Random springs in a harmonic body-centred cubic lattice: the zero-point energy

Atoms of mass 1 on the infinite body-centred cubic lattice have one displacement x each. A site has 8 neighbours. A bond costs ½K(x_i − x_j)², with K = 1, and each site has a tether x². Independently, with probability 1/2, each bond has its stiffness multiplied by 1/4.
Bound the quantum ground-state energy per atom, e, with ħ = 1.

Bounds and ranges, including those in percent, are rounded outwards (lower ends down, upper ends up). Gaps and other percentages come from the printed bounds.

Let ξ = 1 or 1/4 be the factor on a bond's stiffness, so that ξ_k = ⟨ξᵏ⟩ = 5/8, 17/32, 65/128, 257/512. With D the force-constant matrix in mass-weighted coordinates, e = ½ tr √D per atom. This is 1.563624 to 1.563625 if every ξ = 1, and 0.995954 to 0.995955 if every ξ = 1/4. It is jointly concave in the ξ's and, as a trace norm, jointly convex in their square roots. By Jensen's inequality, the uniform crystal with ξ = 5/8 gives e ≤ 1.3115, and that with ξ = 9/16 = ⟨√ξ⟩² gives e ≥ 1.2644. Raising one ξ lowers D^(−1/2), and with it the slope of e in any other, so e is also concave in the probability. Two pure domains thus give e ≥ 1/2 × 1.563624 + 1/2 × 0.995954 ≥ 1.2797.

At most μ₀ = 1 mode per atom can have ω > 0. The moments μ_k = tr Dᵏ per atom are sums over closed walks on the springs. Staying on one has the weight K(1/m_i + 1/m_j), and stepping to another at the same atom ±K/m (a tether is a spring with one end fixed). Using one bond j times brings a factor ξ_j:
μ₁ = 2 + 8ξ₁ = 7
μ₂ = 4 + 32ξ₁ + 16ξ₂ + 56ξ₁² = 435/8
μ₃ = 8 + 96ξ₁ + 96ξ₂ + 336ξ₁² + 32ξ₃ + 336ξ₁ξ₂ + 336ξ₁³ = 14723/32
μ₄ = 16 + 256ξ₁ + 384ξ₂ + 1344ξ₁² + 256ξ₃ + 2688ξ₁ξ₂ + 2688ξ₁³ + 64ξ₄ + 896ξ₁ξ₃ + 504ξ₂² + 4144ξ₁²ξ₂ + 1776ξ₁⁴ = 1068403/256

Now 2e sums ω over the modes, and μ_k sums ω²ᵏ. By Hölder's inequality, e ≤ ½√(μ₀μ₁) ≤ 1.3229 and e ≥ ½√(μ₁³/μ₂) ≥ 1.2557. Polynomials that are nonnegative for ω ≥ 0 and have no odd power beyond ω, summed over the modes, do better:
(ω − 2)²(ω − 3)²(ω² + 10ω + 31) = ω⁶ − 32ω⁴ + 583ω² − 1500ω + 1116 ≥ 0, so 3000e ≤ 1116μ₀ + 583μ₁ − 32μ₂ + μ₃, or e ≤ 1.3057.
ω(ω − 3)⁴(ω³ + 12ω² + 52.2ω + 86.4) = ω⁸ − 37.8ω⁶ + 567ω⁴ − 5103ω² + 6998.4ω ≥ 0, so 13996.8e ≥ 5103μ₁ − 567μ₂ + 37.8μ₃ − μ₄, or e ≥ 1.2937.

Such polynomials with n double roots need the moments up to μ_2n, and the best roots are Gauss nodes. The moments are exact, from an expansion in the fluctuations of ξ with the listed number of terms.
n | μ_2n/μ_(2n−1) | terms | e ≥ | e ≤ | gap/upper bound | seconds from n − 1 to n
2 | 9.07 | 471 | 1.2990 | 1.3052 | 0.48% | 0.006
3 | 10.0 | 8127 | 1.30342 | 1.30426 | 0.064% | 0.03
4 | 10.8 | 136135 | 1.304038 | 1.304177 | 0.011% | 0.7
5 | 11.3 | 2242047 | 1.304142 | 1.304167 | 0.0019% | 16
In all, 1.304142 ≤ e ≤ 1.304167.

The random mixture lies 1.902% to 1.905% above two pure domains. At other probabilities, with n = 4:
probability | μ₁ | μ₂ | e ≥ | e ≤ | excess over domains
0.1 | 9.4 | 96.015 | 1.514624 | 1.514844 | 0.51% to 0.54%
0.25 | 8.5 | 79.21875 | 1.438731 | 1.438924 | 1.19% to 1.22%
0.75 | 5.5 | 33.46875 | 1.157252 | 1.157328 | 1.703% to 1.710%
0.9 | 4.6 | 22.815 | 1.062379 | 1.062411 | 0.917% to 0.921%